Carrying a lower bound's operators from one molecule to another: 4 electrons in 4 orbitals of Ni(NH₃)(CO)₂ with its C8–O9 bond stretched to 1.80 Å

Ni(NH₃)(CO)₂, trigonal planar at the metal, with its C8–O9 bond stretched from 1.15 to 1.80 Å. We keep 4 electrons in 4 localized RHF/def2-SVP orbitals, and freeze the other 62. Filled in the mean field: 1 = s(C8), 2 = σ(C8–O9). Empty: 3 = σ*(C8–O9), 4 = p(C8).

Let a_p and b_p remove an up and a down electron from orbital p, and E_pq = a_p†a_q + b_p†b_q. Then H = Σ h_pq E_pq + ½ Σ (pq|rs) (E_pq E_rs − δ_qr E_ps) is defined by these rounded integrals, with h_pq = h_qp and (pq|rs) = (qp|rs) = (rs|pq). Any others are set to zero. That can drop small repulsion integrals, apart from their mean field, which we add to h. With that and the rounding, this H is only a model of the active space. Energies are in millihartree.
h11 = −2065, h22 = −1851, h33 = −1318, h44 = −1714, h12 = −115, h13 = −38, h23 = −227
(11|11) = 598, (11|22) = 398, (11|33) = 362, (11|44) = 522, (22|22) = 581, (22|33) = 566, (22|44) = 457, (33|33) = 636, (33|44) = 429, (44|44) = 563
(12|12) = 34, (13|13) = 27, (14|14) = 87, (23|23) = 184, (24|24) = 24, (34|34) = 23
(11|12) = −31, (11|13) = −32, (11|23) = 125, (22|12) = 51, (22|13) = 39, (22|23) = 7, (33|12) = 39, (33|13) = 33, (33|23) = −86, (44|12) = 19, (44|13) = 13, (44|23) = 104
(12|13) = 29, (12|23) = 8, (13|23) = 3, (14|24) = 23, (14|34) = 22, (24|34) = 20

E₀ is the lowest energy of this finite-basis H for 4 electrons with total spin 0. ⟨H⟩ is linear in the moments γ_pq = ⟨E_pq⟩ and Γ(pq|rs) = ⟨E_pq E_rs⟩ − δ_qr γ_ps, the spin-free one- and two-electron reduced density matrices (RDMs). As H is real, we can take the state to be real, with γ_pq = γ_qp and Γ(pq|rs) = Γ(rs|pq) = Γ(qp|sr). Minimizing ⟨H⟩ over all values of the moments that meet a chosen set of necessary conditions is a semidefinite program, and gives a lower bound (the variational 2-RDM method, or bootstrap).

Our operators are the excitations E_pq, the triplet excitations M_pq = √6 b_p†a_q, the singlet pairs S_pq = b_q a_p + b_p a_q, the triplet pairs T_pq = √6 a_q a_p, the hole pairs S† and T†, and c_p = √2 a_p and c†. The square roots only clear fractions. Averaging a state over all directions of its spin leaves γ and Γ unchanged, so we always do so, for trial states too. Then γ and Γ determine the averages of our operators' products. Normal ordering gives
⟨E_pq†E_rs⟩ = δ_pr γ_qs + Γ(qp|rs)
⟨M_pq†M_rs⟩ = 3δ_pr γ_qs − Γ(qp|rs) − 2Γ(qs|rp)
⟨S_pq†S_rs⟩ = Γ(pr|qs) + Γ(ps|qr)
For holes, add 2δ_pq w_rs + 2δ_rs w_pq − δ_ps w_rq − δ_rq w_ps to each Γ(pq|rs), where w = δ − γ.

The N-representability conditions that we impose are:
- Sum rules, two for the number of electrons and one for the total spin: Σ γ_pp = 4, Σ_r Γ(pq|rr) = 3γ_pq and Σ_r Γ(pr|rq) = 0.
- Box bounds: 0 ≤ γ_pp ≤ 2, 0 ≤ Γ(pp|qq) ≤ 4, and any other γ is within ±1 and Γ within ±2.
- ⟨A†A⟩ ≥ 0 for each single operator A above.
- The square O†O has ⟨O†O⟩ ≥ 0 for every real combination O of the operators in a chosen basis, so that their moment matrix ⟨A†B⟩ is positive semidefinite. It has a block for each type of operator, and the constant 1 counts as type E. Complete blocks give the P (S, T), Q (S†, T†) and G (E, M) conditions.

This H is small enough to diagonalize, so we do that first. To make a trial state, we take the main kets of the exact lowest state, and optimize and round their amplitudes. This trial state, which we don't normalize, gives an upper bound. In its kets, pq creates the singlet pair a_p†b_q† + a_q†b_p†, and pp creates a_p†b_p†.
ψ = 200|11 22⟩ − 37|11 33⟩ − 18|22 44⟩ − 5|11 23⟩ + 5|12 44⟩ − 3|11 44⟩ + 3|33 44⟩ − 2|12 33⟩ − 2|22 33⟩ − |13 44⟩
Its energy is U ≈ −5172.557, and its correlation energy, counted from its first ket, is 44. The orbitals hold 1.98, 1.93, 0.07 and 0.02 electrons. By the gap we mean U minus the lower bound, and by a gain or loss a rise or fall of the lower bound. We also solve with complete blocks beforehand, and use that bound and E₀ to judge our progress and decide when to stop.

We start with the operators that act only within orbitals {1, 4} or {2, 3}:
Complete blocks: c, c†
Block E: 1, E11, E14, E22, E23, E32, E33, E41, E44
Block M: M11, M14, M22, M23, M32, M33, M41, M44
Block S: all but S12, S13, S24 and S34
Block S†: all but S12†, S13†, S24† and S34†
Block T: T14, T23
Block T†: T14†, T23†
The bound is then −6305.

At each step we look for single operators or small groups that would rule out the current minimizer, and shortlist them, mainly by cheap estimates that use ψ. We try each candidate by solving again, and keep the one that raises the bound most per operator. Those that we show or work through are picked afterwards: the winner, and a sample that favours large gains and violations. Choices are made before rounding, and ties or very near ties are broken arbitrarily. Gains, losses and computed bounds follow from the rounded gaps, so a very small gain or loss shows as zero. Moments, matrix entries, weights and other diagnostics are each rounded from unrounded values, so they can disagree in the last digits, or show as zero when small. Numbers are computed in floating point unless they are called proved. Proved bounds are rounded outwards, and the windows between them come from the printed numbers, as do percentages. By the minimizer we mean the optimal moments, taken near their analytic centre if they aren't unique.

In tables, O combines the new operators, and perhaps some already in the basis, so that its square has a negative average at the minimizer.

Steps 1 to 5, showing only what we keep:
step | gap | add | O | ⟨O†O⟩ | in ψ | gain
1 | 1132 | E12 | E12 − E44 | −3.9 | 0.08 | 476
2 | 656 | E13 | E13 − 0.7 E11 + 0.7 E22 | −5.5 | 0.08 | 444
3 | 212.4 | E24 | E24 + 0.6 E41 | −1.7 | 0.66 | 106.0
4 | 106.4 | E34 | E34 + 0.6 E41 | −1.7 | 0.73 | 90.2
5 | 16.23 | S13 | S13 + S44 | −0.92 | 0.10 | 4.07

The dual solution is a certificate: it writes ⟨H⟩ as the bound plus nonnegative terms, such as weighted squares. A term's slack is its value in ψ, so the slacks add up to the gap and show where the bound, or ψ, falls short. In a tight certificate, an operator's square can therefore have a large weight only if the operator nearly annihilates ψ. A certificate's split into squares isn't unique, so squares that we quote in different places can come from different splits. If a square averages to −v at the minimizer, forcing it up to zero should raise the bound by about kv²/2, where k is its stiffness. A new operator often gains more than that, since it allows other squares too. One extra solve gives the stiffness of every square: 1/k = gᵀ(∇²Φ)⁻¹g, where g is the gradient of that average with respect to the independent moments, and Φ = −μ Σ log det is the interior-point solver's barrier, summed over the blocks and scalar inequalities, at the central path's point with μ = gap/200. These estimates can be a poor guide, so we leave them out at steps where box bounds account for much of the gap, and out of a step's table, or its set of worked examples, if that has an estimate far above the gap.

Step 6. The gap is 12.16. We try 23 candidates, and show 8.
Terms with most slack, taking at most one from each block: the square of E24 + 0.41 E34 + 0.36 E14 + 0.22 E41 with weight 106 has 5.9.
add | lowest eigenvector of the enlarged matrix | eigenvalue −v | eigenvector's square in ψ | k | kv²/2 | gain
E21 | 0.8 E23 − 0.4 E12 + 0.4 E21 + 0.3 E13 + … | −0.011 | 0.011 | 2600 | 0.16 | 0.64
E42 | 0.9 E14 + 0.2 E24 + 0.2 E42 + 0.1 E41 + … | −0.054 | 0.044 | 1600 | 2.3 | 4.95
M21 | 0.7 M23 − 0.5 M44 − 0.4 M21 + 0.3 M22 + … | −0.025 | 0.036 | 390 | 0.12 | 0.29
M24 | 0.8 M24 + 0.6 M14 − 0.2 M41 | −0.23 | 0.10 | 87 | 2.3 | 3.45
M34 | 0.9 M14 − 0.5 M34 − 0.1 M41 | −0.027 | 0.020 | 430 | 0.16 | 0.20
S12 | 0.9 S44 + 0.3 S12 + 0.1 S11 + 0.1 S13 + … | −0.21 | 0.13 | 110 | 2.4 | 6.62
S24 | 0.8 S14 − 0.6 S24 | −0.026 | 0.013 | 960 | 0.32 | 0.41
S12† | 0.8 S12† + 0.4 S11† + 0.4 S22† + 0.2 S44† + … | −0.16 | 0.076 | 190 | 2.4 | 5.27
We keep S12, which takes a singlet pair from s(C8) and σ(C8–O9). The new certificate has S12 in the square of S44 − 0.15 S33 + 0.12 S11 + 0.09 S12 + …, with weight 98, and its cross terms with S12 supply 35 of the coefficient 46 of Γ(14|24) in ⟨H⟩.

Steps 7 to 10, showing only what we keep:
step | gap | add | O | ⟨O†O⟩ | in ψ | gain
7 | 5.54 | M13 | M11 + 0.8 M13 | −0.12 | 0.005 | 1.16
8 | 4.38 | M21 | M11 + 0.4 M21 | −0.037 | 0.030 | 1.15
9 | 3.23 | S12† | S22† + 0.9 S12† + 0.2 S33† + 0.1 S44† | −0.051 | 0.020 | 0.68
10 | 2.551 | M12 | M12 + 0.8 M11 + 0.3 M21 | −0.060 | 0.033 | 1.327

With 10 operators added, the gap is 1.224. We stop here, and accept this gap against the 0.862 that complete blocks would leave. We try removing each operator in turn, and drop 18 that add little. We keep these, with a gap of 1.224:
Block E: all but E11, E21, E31, E42 and E43
Block M: M11, M12, M13, M21, M22, M23, M32, M33
Block S: all but S14, S24 and S34
Block S†: all but S13†, S14†, S24† and S34†

The sum-of-squares certificate for the conditions that we chose, rounded to rational numbers and verified in exact arithmetic, proves E₀ ≥ −5173.782. These are some of its main squares:
weight | operator | slack
128 | S11† + 0.45 S12† + 0.15 S23† + 0.14 S22† + … | 0.08
125 | S33 + 0.19 S22 + 0.05 S44 + … | 0.04
125 | E23 − 0.6 E33 − 0.57 E22 + 1.19 + … | 0.23
37 | S22† + 0.36 S12† − 0.21 S23† + 0.19 S33† + … | 0.05
Since S11† puts an electron into the nearly full s(C8), it nearly annihilates ψ, and its square averages to only 0.032 there.
To see why S33 and S22 go together, note that S33|11 33⟩ = S22|11 22⟩. These kets have amplitudes −37 and 200 in ψ, so they cancel in S33 + 0.18 S22. Its square averages to 0.0013 in ψ, against 0.13 for S33 alone.
The sum E22 + E33 counts the electrons in σ(C8–O9) and σ*(C8–O9) together, and that number fluctuates much less than its parts: its variance is 0.0027 in ψ, against 0.13 for E33 alone.

With the trial state, we have proved −5173.782 ≤ E₀ ≤ −5172.557, a window of 1.225, or 2.8% of ψ's correlation energy. Our earlier diagonalization gave E₀ ≈ −5172.665, so the lower bound is off by 1.117 and the upper by 0.108.

The next molecule: Co(CN)₂H₃²⁻, square pyramidal at the metal, with its C4–N5 bond stretched from 1.17 to 2.20 Å. We keep 4 electrons in 4 localized RHF/def2-SVP orbitals, and freeze the other 54. Filled in the mean field: 1 = p(N5), 2 = σ(C4–N5). Empty: 3 = σ*(C4–N5), 4 = p(C4). We choose molecules whose active orbitals, when localized, have the same pattern of σ and π bonds, if any. We number each one's orbitals to match the last as well as we can, by their integrals and mean-field density, and carry each operator over by those numbers. H now has these integrals:
h11 = −1695, h22 = −1626, h33 = −1000, h44 = −620, h14 = 94, h23 = 386
(11|11) = 648, (11|22) = 498, (11|33) = 370, (11|44) = 229, (22|22) = 537, (22|33) = 454, (22|44) = 321, (33|33) = 537, (33|44) = 467, (44|44) = 563
(12|12) = 31, (13|13) = 13, (14|14) = 10, (23|23) = 147, (24|24) = 8, (34|34) = 26
(11|14) = −52, (11|23) = −156, (22|14) = −21, (22|23) = −91, (33|14) = 5, (33|23) = 46, (44|14) = 30, (44|23) = 117
(12|13) = −18, (12|34) = 7, (13|24) = 3, (14|23) = 31, (24|34) = 14

As before, we first diagonalize H, solve with complete blocks, and make a trial state:
ψ = 200|11 22⟩ − 39|11 33⟩ + 10|11 23⟩ + 9|14 22⟩ − 8|14 23⟩ + 4|14 33⟩ − 2|22 33⟩ − 2|22 44⟩ + |12 34⟩ + |23 44⟩
Its energy is U ≈ −3560.856, and its correlation energy, counted from its first ket, is 34. The orbitals hold 1.99, 1.91, 0.09 and 0.01 electrons.

With the same 33 operators, the bound is −3603.1 and the gap is 42.2. This is what removing some of them would lose, for the last H and for this one:
operator | loss before | loss now
E34 | 0.105 | 27.7
E44 | 0.364 | 763
M21 | 1.093 | 0.1
M33 | 0.216 | 0.4
S11 | 1.007 | 0.1
S13 | 5.64 | 0.0
S22† | 3.14 | 1.6

Step 1. The gap is 42.2. We try 23 candidates, and show 10.
(a) The minimizer has Γ(12|34) = −2 (−0.02 in ψ; coefficient 14 in ⟨H⟩, counting every term with this moment), γ11 = 1.98, γ44 = 0.02, Γ(12|21) = −1.89 and Γ(34|43) = 0. For O = E21 + E34,
⟨O†O⟩ = [γ11 + Γ(12|21)] + [γ44 + Γ(34|43)] + 2Γ(12|34) = 0.09 + 0.02 − 4.00 = −3.89, against 0.04 in ψ.
Adding E21 would constrain Γ(12|34), whose box-bound term has slack 27.7. It gains 27.6.
(b) The minimizer has γ33 = 0.09, Γ(11|44) = 0.02, Γ(14|32) = 0.06, Γ(14|41) = 0.02, Γ(22|33) = 0.02 and Γ(23|32) = 0.01. For O = M14 − M23,
⟨O†O⟩ = [3γ44 − 2Γ(11|44) − Γ(14|41)] + [3γ33 − 2Γ(22|33) − Γ(23|32)] + 2[2Γ(12|34) + Γ(14|32)] = 0.00 + 0.22 − 7.88 = −7.66, against 0.21 in ψ.
Adding M14 would constrain Γ(12|34) and Γ(13|24), whose box-bound terms have slack 27.7 + 12.4 = 40.1. It gains 40.2.
(c) The minimizer has Γ(12|34) = −2 (−0.02 in ψ; coefficient 14 in ⟨H⟩). For A = S13† and B = S24†,
⟨A†A⟩ = 2 − γ11 − γ33 + Γ(11|33) + Γ(13|31) = 0.02
⟨A†B⟩ = Γ(12|34) + Γ(14|32) = −1.94, ⟨B†B⟩ = 2 − γ22 − γ44 + Γ(22|44) + Γ(24|42) = 0.09
So O = A + B has ⟨O†O⟩ = −3.8, against 0.12 in ψ.
Adding S13† and S24† would constrain Γ(12|34), whose box-bound term has slack 27.7. They gain 26.9, and separately they gain 0.4 and 0.0.
Gains from other candidates: E31 → 11.8; E43 → 27.6; M41 → 9.8; M42 → 12.7; M43 → 23.6; S24 → 26.5; T12 and T34 → 9.6.
We keep M14, which moves an electron from p(C4) to p(N5) and flips its spin. Since M14 takes an electron from the nearly empty p(C4), it nearly annihilates ψ, and its square averages to only 0.0010 there. The new certificate has M14 in the square of M14 + 0.13 M11 − 0.08 M22 − 0.04 M23 + …, with weight 83, and its cross terms with M14 supply all of the coefficient 14 of Γ(12|34) in ⟨H⟩.

Step 2. The gap is 1.991. We try 22 candidates, and show 6.
add | eigenvector | −v | in ψ | k | kv²/2 | gain
M24 | 0.7 M24 − 0.6 M13 − 0.2 M12 + 0.09 M21 | −0.042 | 0.0052 | 830 | 0.73 | 0.395
M42 | M13 + 0.1 M12 − 0.06 M42 + … | −0.016 | 0.0050 | 5300 | 0.68 | 1.047
M43 | M13 + 0.3 M12 − 0.1 M43 + 0.04 M21 | −0.0024 | 0.0053 | 8100 | 0.023 | 0.080
S34 | S34 + 0.1 S13 + 0.09 S12 | −0.016 | 0.0035 | 4300 | 0.55 | 0.789
S24† | S12† − 0.2 S24† | −0.0038 | 0.0036 | 15000 | 0.11 | 0.149
S34† | S12† + 0.09 S34† | −0.016 | 0.0045 | 3800 | 0.49 | 0.648
We keep M42, which moves an electron from σ(C4–N5) to p(C4) and flips its spin. Note that M13|14 23⟩ = −M42|11 22⟩ and M13|12 34⟩ = M42|11 22⟩. In ψ, |14 23⟩, |12 34⟩ and |11 22⟩ have amplitudes −8, 1 and 200, so they cancel in M13 − 0.045 M42. Its square averages to 0.0037 in ψ, against 0.014 for M13 alone. The new certificate has M42 in the square of M13 + 0.3 M12 + 0.06 M21 − 0.03 M42, with weight 116, and its cross terms with M42 supply 15 of the coefficient 62 of Γ(14|23) in ⟨H⟩.

Step 3. The gap is 0.944. We try 22 candidates, and show 9.
Terms with most slack: the square of E23 + 0.98 E44 + 0.75 E14 + 0.26 E32 + … with weight 105 has 0.21; the square of M13 + 0.3 M12 + 0.06 M21 − 0.03 M42 with weight 116 has 0.15.
add | eigenvector | −v | in ψ | k | kv²/2 | gain
E21 | 0.7 E24 + 0.5 E34 + 0.3 E12 + 0.2 E21 + … | −0.0038 | 0.0052 | 16000 | 0.12 | 0.075
E31 | 0.7 E13 − 0.5 E24 − 0.5 E34 + 0.07 E31 + … | −0.0085 | 0.0073 | 6700 | 0.24 | 0.124
M24 | 0.7 M24 − 0.7 M13 − 0.2 M12 + 0.1 M21 + … | −0.038 | 0.0037 | 910 | 0.66 | 0.264
M31 | M13 + 0.2 M12 − 0.04 M31 − 0.04 M42 + … | −0.0085 | 0.0064 | 5400 | 0.20 | 0.343
M34 | 0.9 M13 + 0.3 M34 + 0.2 M12 + 0.1 M21 + … | −0.0041 | 0.0034 | 2600 | 0.022 | 0.042
M43 | M13 − 0.2 M43 − 0.04 M42 + 0.04 M12 + … | −0.0039 | 0.0012 | 5400 | 0.041 | 0.109
S34† | S12† + 0.05 S34† | −0.0024 | 0.0011 | 9600 | 0.028 | 0.037
T14, T23 | 0.8 T14 + 0.7 T23 | −0.014 | 0.0001 | 4800 | 0.47 | 0.159
T14†, T23† | 0.8 T23† + 0.7 T14† | −0.014 | 0.0001 | 4800 | 0.47 | 0.159
We keep M31, which moves an electron from p(N5) to σ*(C4–N5) and flips its spin. The new certificate has M31 in the square of M13 + 0.32 M12 − 0.03 M42 − 0.008 M31 + …, with weight 126, and its cross terms with M31 supply 6.3 of the coefficient 13 of Γ(13|13) in ⟨H⟩.

Step 4. The gap is 0.601. We try 22 candidates, and show 8.
Terms with most slack: the square of E23 + 0.91 E44 + 0.87 E14 + 0.27 E32 + … with weight 88 has 0.16; the square of M13 + 0.32 M12 − 0.03 M42 + … with weight 126 has 0.06.
add | eigenvector | −v | in ψ | k | kv²/2 | gain
E21 | 0.6 E24 + 0.6 E34 + 0.4 E12 + 0.3 E21 + … | −0.0058 | 0.0054 | 17000 | 0.29 | 0.129
E21, E42, E43 | 0.5 E12 − 0.5 E13 + 0.5 E34 + 0.4 E24 + … | −0.013 | 0.0023 | 7400 | 0.63 | 0.230
E21, E43 | 0.5 E34 + 0.5 E12 + 0.4 E24 − 0.4 E13 + … | −0.010 | 0.0039 | 6800 | 0.34 | 0.175
M24 | 0.8 M24 − 0.6 M13 − 0.2 M12 + 0.1 M21 + … | −0.035 | 0.0007 | 810 | 0.50 | 0.337
M34 | 0.8 M13 + 0.5 M34 + 0.1 M21 − 0.04 M42 + … | −0.0060 | 0.0020 | 1600 | 0.029 | 0.046
S14 | 0.9 S44 + 0.3 S23 + 0.2 S14 + 0.1 S33 + … | −0.0010 | 0.0019 | 18000 | 0.009 | 0.019
T14, T23 | 0.7 T14 + 0.7 T23 | −0.014 | 0.0001 | 5800 | 0.57 | 0.165
T14†, T23† | 0.7 T23† + 0.7 T14† | −0.014 | 0.0001 | 5800 | 0.57 | 0.165
We keep M24, which moves an electron from p(C4) to σ(C4–N5) and flips its spin. Note that M24|14 23⟩ = −M31|11 22⟩ and M24|12 34⟩ = M31|11 22⟩. In ψ, |14 23⟩, |12 34⟩ and |11 22⟩ have amplitudes −8, 1 and 200, so they cancel in M24 − 0.045 M31. Its square averages to 0.0031 in ψ, against 0.014 for M24 alone. The new certificate has M24 in the square of M24 + 0.11 M21 − 0.05 M13 − 0.04 M31 + …, with weight 52, and its cross terms with M24 supply −23 of the coefficient −42 of Γ(14|22) in ⟨H⟩.

With 4 operators added, the gap is 0.264. We stop here, and accept this gap against the 0.100 that complete blocks would leave. We try removing each operator in turn, and drop the constant, S12, S13 and S12†, which add little. The gap is then 0.265.

The sum-of-squares certificate for the conditions that we chose, rounded to rational numbers and verified in exact arithmetic, proves E₀ ≥ −3561.121. These are some of its main squares:
weight | operator | slack
193 | E23 + 0.74 E44 + 0.21 E32 + 0.13 E14 + … | 0.063
93 | M13 + 0.5 M12 − 0.03 M24 + 0.03 M21 + … | 0.003
81 | E14 + 0.18 E44 + 0.12 E33 + 0.08 E32 + … | 0.010
64 | M23 + 0.31 M22 − 0.3 M33 − 0.16 M32 + … | 0.019
Note that E23|11 33⟩ = E32|11 22⟩. These kets have amplitudes −39 and 200 in ψ, so they cancel in E23 + 0.2 E32. Its square averages to 0.027 in ψ, against 0.10 for E23 alone.

With the trial state, we have proved −3561.121 ≤ E₀ ≤ −3560.856, a window of 0.265, or 0.78% of ψ's correlation energy. Our earlier diagonalization gave E₀ ≈ −3560.890, so the lower bound is off by 0.231 and the upper by 0.034.

Here is a summary, with the gap that each H has if we give it the final basis, or complete blocks:
molecule | gap at first | added | dropped | kept | gap then | with the final basis | with complete blocks
1 | 1132 | 10 | 18 | 33 | 1.224 | 10.37 | 0.862
2 | 42.2 | 4 | 4 | 33 | 0.265 | 0.265 | 0.100